Raising a 2-RDM bound without knowing the answer: 8 electrons in 6 orbitals of [H₃C···H···SCH₃]⁻ with H1 1.48 Å from C2 and 1.45 Å from S

The reacting complex [H₃C···H···SCH₃]⁻, with H1 1.48 Å from C2 and 1.45 Å from S, in a straight line. Bond lengths in Å: S–C7 1.82. We keep 8 electrons in 6 localized RHF/def2-SVP orbitals, and freeze the other 28. Filled in the mean field: 1 = σ(S–C7), 2 = σ(H1–S), 3 = p(S), 4 = σ(H1–C2). Empty: 5 = σ*(S–C7), 6 = σ*(C2–H1–S).

H = Σ h_pq E_pq + ½ Σ (pq|rs)(E_pq E_rs − δ_qr E_ps), where E_pq = a_p†a_q + b_p†b_q, and a and b annihilate up and down electrons. Our bounds are for this finite model, defined by these rounded integrals, with h_pq = h_qp, (pq|rs) = (qp|rs) = (rs|pq) and all others zero. Repulsion integrals under 5 were replaced by their mean field. All energies are in millihartree.
h11 = −2896, h22 = −3091, h33 = −2547, h44 = −2229, h55 = −2183, h66 = −2093, h12 = −164, h14 = 14, h15 = −252, h16 = −64, h24 = −216, h25 = −90, h26 = −57, h46 = 302, h56 = −19
(11|11) = 603, (11|22) = 364, (11|33) = 376, (11|44) = 201, (11|55) = 517, (11|66) = 285, (22|22) = 596, (22|33) = 417, (22|44) = 320, (22|55) = 369, (22|66) = 479, (33|33) = 461, (33|44) = 218, (33|55) = 374, (33|66) = 319, (44|44) = 571, (44|55) = 201, (44|66) = 471, (55|55) = 493, (55|66) = 287, (66|66) = 563
(12|12) = 18, (13|13) = 22, (15|15) = 127, (16|16) = 7, (23|23) = 39, (24|24) = 17, (25|25) = 24, (26|26) = 93, (35|35) = 20, (36|36) = 11, (46|46) = 102, (56|56) = 9
(11|12) = 28, (11|15) = −44, (11|16) = 8, (11|25) = 32, (11|26) = 52, (11|46) = −45, (11|56) = 15, (22|12) = 16, (22|14) = −6, (22|15) = 75, (22|16) = 16, (22|24) = 29, (22|25) = 18, (22|26) = 10, (22|46) = −94, (22|56) = 8, (33|12) = 9, (33|15) = 72, (33|25) = 9, (33|26) = 63, (33|46) = −54, (44|14) = −7, (44|15) = 19, (44|16) = 11, (44|24) = 23, (44|26) = −93, (44|46) = 53, (55|12) = 15, (55|15) = −35, (55|25) = 18, (55|26) = 55, (55|46) = −46, (55|56) = 8, (66|12) = 6, (66|14) = −8, (66|15) = 48, (66|16) = 16, (66|24) = 48, (66|25) = 8, (66|26) = −91, (66|46) = −62, (66|56) = 5
(12|16) = 9, (12|25) = 18, (12|56) = 10, (13|23) = 10, (13|35) = 18, (15|26) = 21, (15|46) = −13, (16|25) = 9, (16|26) = −5, (16|56) = 7, (23|35) = 9, (23|36) = 18, (24|26) = −32, (24|46) = −29, (25|56) = 13, (26|46) = 15

We want a good lower bound on the energy E of the lowest singlet, and will compare with a trial state only at the end. The variational 2-RDM (two-electron reduced density matrix) lower bound, or bootstrap, is a semidefinite program. Its unknowns are the one- and two-body moments (expectation values), and it minimizes ⟨H⟩ under conditions that the true state meets. The moments that it finds, the minimizer, need not be those of any state. They can be taken real, and averaged over spin rotations and the changes of orbitals' signs that leave H unchanged. We start with the sum rules ⟨N⟩ = 8, ⟨E_pq N⟩ = 8⟨E_pq⟩ and ⟨S²⟩ = 0, and with ⟨O†O⟩ ≥ 0 for every O that removes two electrons (the P condition), adds two (Q) or moves one (G). At each step we try further conditions, going on to larger ones, up to a limit, if none gains much. We shortlist them by their results, and from that list keep the cheapest that gains at least two thirds as much as the best.

For orbital 1, say, α1 = a1†a1, β1 = b1†b1, α1′ = 1 − α1, n1 = E11, m1 = 2 − n1, S1 is its spin, and z1 and s1 project on zero and single occupation. Numbers are computed in floating point unless they are called proved. Proved bounds are rounded outwards. Unproved energies and gains can be off by 1 in their last digit, as we round them so that they add up. Working uses the printed numbers, an expectation value given without working uses the unrounded moments, and a 0 may be a small number rounded.

Step 1. P, Q and G give −11930.552. We show a few of the moments, rounded, in units of 10⁻⁵.
moment | meaning | minimizer
n5 | electrons in σ*(S–C7) | 2296
m1 | holes in σ(S–C7) | 2010
n6 | electrons in σ*(C2–H1–S) | 1712
m1n5 | holes in σ(S–C7) times electrons in σ*(S–C7) | 3938
m4n6 | holes in σ(H1–C2) times electrons in σ*(C2–H1–S) | 2208
m2n6 | holes in σ(H1–S) times electrons in σ*(C2–H1–S) | 1446
S1·S2 | spin correlation of σ(S–C7) and σ(H1–S) | −67
S5·S6 | spin correlation of σ*(S–C7) and σ*(C2–H1–S) | −59
S1·S5 | spin correlation of σ(S–C7) and σ*(S–C7) | −49
E51² | a pair from σ(S–C7) to σ*(S–C7) | −19079
E64² | a pair from σ(H1–C2) to σ*(C2–H1–S) | −14247
E62² | a pair from σ(H1–S) to σ*(C2–H1–S) | −10702

Erdahl's T1 condition is ⟨O†O + OO†⟩ ≥ 0 for any sum O of products of three annihilators. The three-body terms cancel. T2 is like T1, but for products of a creator followed by two annihilators. The negative eigenvalues of the whole T1 matrix, over spin orbitals, add up to −1100 in those units, with most weight on products of the orbitals 266 (17%), 466 (10%), 155 (9%) and 246 (8%). Those of T2 add up to −9942, led by 1†26 (5%), 2†14 (5%), 4†26 (5%) and 4†25 (5%).

To find the numbered tests, we scan thousands of simple inequalities at the minimizer, and pick a few that it breaks, favouring short ones with a large estimated gain.

(1) X = β1′ + β2′ − α2′ takes integer values, so X(X − 1) ≥ 0.
⟨½X(X − 1)⟩ = ⟨α2′ − β1′α2′ + β1′β2′ − α2′β2′⟩ = 390 − 107 + 62 − 359 = −14, which is impossible.

(2) This tests the amplitude for moving two electrons from σ(H1–S) and σ*(S–C7) to σ(S–C7) and σ*(C2–H1–S) with the T2 operators u = b2†a2a6, v = b2†a1a5 and w = b1†a2a5, writing (u,v) for ⟨u†v + vu†⟩.
(u,u) = ⟨α2β2′α6 + α2′β2α6′⟩ = ⟨α2′ − α2′β2′ − α2′α6 + β2′α6⟩ = 390 − 359 − 365 + 358 = 24
(v,v) = ⟨α1β2′α5 + α1′β2α5′⟩ = ⟨α1′ − α1′β2′ − α1′α5 + β2′α5⟩ = 1005 − 107 − 1001 + 176 = 73
(w,w) = ⟨β1′α2α5 + β1α2′α5′⟩ = ⟨α2′ − β1′α2′ + β1′α5 − α2′α5⟩ = 390 − 107 + 968 − 166 = 1085
(u,v) = ⟨a2†a6†a5a1⟩ = −7
(u,w) = ⟨−a6†b1†b2a5⟩ = 210
(v,w) = ⟨−a2†b2†b1a1⟩ = −259
For O = 3u − 2v − w, (O,O) = 9(24) + 4(73) + 1085 − 12(−7) − 6(210) + 4(−259) = −619, which is impossible.

T2′ extends T2 by letting each of its two squares add its own single annihilators, on any of the same orbitals, to O. Braces limit O to some orbitals. Three sets in braces give the orbitals for each of O's three factors. Doublet or quartet limits O to that spin. We can ask that a few orbitals have a positive reduced density matrix, with only the electron numbers and spins that the other orbitals can complete. Its higher moments are new unknowns, shared with any other condition on those orbitals.
A condition's cost is its number of Lagrange multipliers: one for an equation or inequality, and r(r + 1)/2 for each spin block with r rows, which makes 2034 for P, Q and G. Its least eigenvalue is that of its matrix at the current minimizer, in the moments' units, with a row for each distinct product of operators. Its gain is the rise in the bound when we add it and solve again. A density matrix has a row for each allowed state. Higher moments are chosen to make the least eigenvalue as large as possible, even where kept conditions share them.
To search for good orbitals for a type of condition, we estimate the gains of many choices, solve with up to three of the most promising, and list the best. Other candidates may just take the orbitals of a numbered test. In all we solve with 31 conditions, and list 12. From a long list like this one we also drop some at random, but never the best of all.
condition | cost | least eigenvalue | gain
(1) alone | 1 | – | 0.046
(2) alone | 1 | – | 0.189
(2) with any coefficients | 6 | −44 | 0.191
(1) for every choice of orbitals | 30 | – | 0.049
quartet T2 on {1,2,4} | 45 | −78 | 0.189
density matrix of {1,2,4} | 91 | −11 | 0.277
T1 on {2,6}{2,4,5}{4,5,6} | 181 | −89 | 0.206
T1 on {1,2,4,6} | 220 | −83 | 0.214
quartet T2 on {1,2,5,6} | 300 | −99 | 0.586
T2 on {2,6}†{1,5}{2,5,6} | 308 | −91 | 0.299
quartet T2 on {2,5,6}†{1,4,5,6}{2,4,5,6} | 465 | −90 | 0.660
T2′ on {1,2,4} | 606 | −78 | 0.215
We keep quartet T2 on {1,2,5,6}, and the bound rises to −11929.966.

Step 2. From here on we mostly pick moments that have changed a lot, or that a test below depends on.
moment | meaning | last minimizer | minimizer
z3 | p(S) empty | 47 | 54
m1m4 | holes in σ(S–C7) times holes in σ(H1–C2) | 148 | 374
S3·S4 | spin correlation of p(S) and σ(H1–C2) | 2 | 9
S4·S5 | spin correlation of σ(H1–C2) and σ*(S–C7) | −11 | −75
E51E64 | electrons from σ(S–C7) to σ*(S–C7) and from σ(H1–C2) to σ*(C2–H1–S) | 4150 | 4618

The negative eigenvalues of T1 add up to −718, led by 466 (16%), 266 (15%), 155 (13%) and 456 (12%). Those of T2 add up to −6335, led by 2†46 (6%), 1†46 (5%), 4†26 (4%) and 4†25 (4%).

(3) W = S3·S5 − S3·S4 vanishes unless p(S) has an unpaired electron. If only orbital 5 has one too, W ≥ −¾, and if only 4 has, W ≥ −¼. If both have, W is 0 in the quartet and ±½√3 in the doublets. So, rounding down, W ≥ −⅞ s3.
⟨⅞ s3 + S3·S5 − S3·S4⟩ = ⅞(3) + (−11) − 9 ≈ −17.4, which is impossible.

(4) The spin of σ(H1–C2) can couple to p(S) only while that holds one electron, and S3·S4 is −¾ in a singlet and ¼ in a triplet. So S3·S4 ≤ ¼ s3.
⟨¼ s3 − S3·S4⟩ = ¼(3) − 9 = −8.25, which is impossible.

We solve with 15 conditions, and list 10.
condition | cost | least eigenvalue | gain
(3) alone | 1 | – | 0.010
(4) alone | 1 | – | 0.008
(4) for every choice of orbitals | 30 | – | 0.018
quartet T1 | 210 | 1.3 | 0.000
T1 on {2,4,5,6} | 220 | −69 | 0.148
density matrices of all pairs | 225 | −6.8 | 0.034
quartet T2 on {1,4,5,6} | 300 | −57 | 0.150
T2 on {2,4,6} | 423 | −61 | 0.087
quartet T2 on {2,5,6}†{1,4,5,6}{2,4,5,6} | 465 | −45 | 0.171
density matrix of {2,4,5,6} | 507 | −9.0 | 0.368
We keep the density matrix of {2,4,5,6}, and the bound rises to −11929.598.

Step 3. The unit is now 10⁻⁴.
moment | meaning | last minimizer | minimizer
m1m4 | holes in σ(S–C7) times holes in σ(H1–C2) | 37 | 7
m4n5 | holes in σ(H1–C2) times electrons in σ*(S–C7) | 58 | 8
n5n6 | electrons in σ*(S–C7) times electrons in σ*(C2–H1–S) | 85 | 18
E51² | a pair from σ(S–C7) to σ*(S–C7) | −1894 | −1901
E64E15 | electrons from σ(H1–C2) to σ*(C2–H1–S) and from σ*(S–C7) to σ(S–C7) | −76 | −58

The negative eigenvalues of T1 add up to −7, led by 466 (24%), 155 (15%), 266 (14%) and 156 (12%). Those of T2 add up to −79, led by 1†46 (6%), 1†15 (5%), 1†16 (4%) and 6†16 (4%).

We solve with 14 conditions, and list 9.
condition | cost | least eigenvalue | gain
quartet T1 | 210 | 0.42 | 0.000
density matrices of all pairs | 225 | −0.09 | 0.005
density matrix of {1,2,4,6} | 507 | −0.05 | 0.031
density matrices of {1,2,4,6} and {1,4,5,6} | 1014 | −0.07 | 0.065
T1 on {2,4}{1,3,4,6}{1,2,3,5,6} | 1264 | −0.96 | 0.026
quartet T2 on {1,2,4,5,6} | 1275 | −1.4 | 0.063
T2 on {1,2,4,6}†{5,6}{1,2,4,6} | 2236 | −0.82 | 0.017
all of T1 | 2695 | −1.2 | 0.052
quartet T2 on {1,2,3,5,6}†{1,3,4,5,6}{2,3,4,5,6} | 2850 | −1.2 | 0.054
We keep the density matrices of {1,2,4,6} and {1,4,5,6}, and the bound rises to −11929.533.

We stop here, as the conditions' gains have become small next to their total so far.

How much is still missing? The bound has risen by 1.019, while the sum of T2's negative eigenvalues, in units of 10⁻⁴, has gone from −994 to −33. But that sum can't see what T2 itself misses, so a small one doesn't mean a small gap. To know, we need an upper bound.
A configuration lists the number of electrons in each orbital. The upper bound comes from a trial state, here the lowest singlet eigenvector, at −11929.458. Its main configurations, with their weights rounded down, are 222200 98.1%, 022220 0.89%, 222002 0.48%, 202202 0.26%, 112211 0.06%, 220220 0.03%. So the gap was 1.094 and is now 0.075, with 93% of it closed.

These three additions cost 1821. Leaving out each addition in turn would lose 0.040, 0.033 and 0.065. For comparison, P, Q and G would leave 0.402 with all of T1 at a cost of 2695, or 0.002 with all of T2′ at a cost of 30201.

For the conditions that we kept, the Lagrange multipliers write H as a constant plus terms with nonnegative expectation values (a sum-of-squares certificate, too long to print). Rounding them and the trial state, checking in exact arithmetic and rounding the result outwards proves −11929.534 ≤ E ≤ −11929.458.
Evaluating the certificate in the trial state shows where the remaining gap is, rounded so as to add up: 0.006 in P, 0.012 in Q, 0.030 in G, 0.008 in quartet T2 on {1,2,5,6}, 0.016 in the density matrix of {2,4,5,6} and 0.003 in the density matrices of {1,2,4,6} and {1,4,5,6}.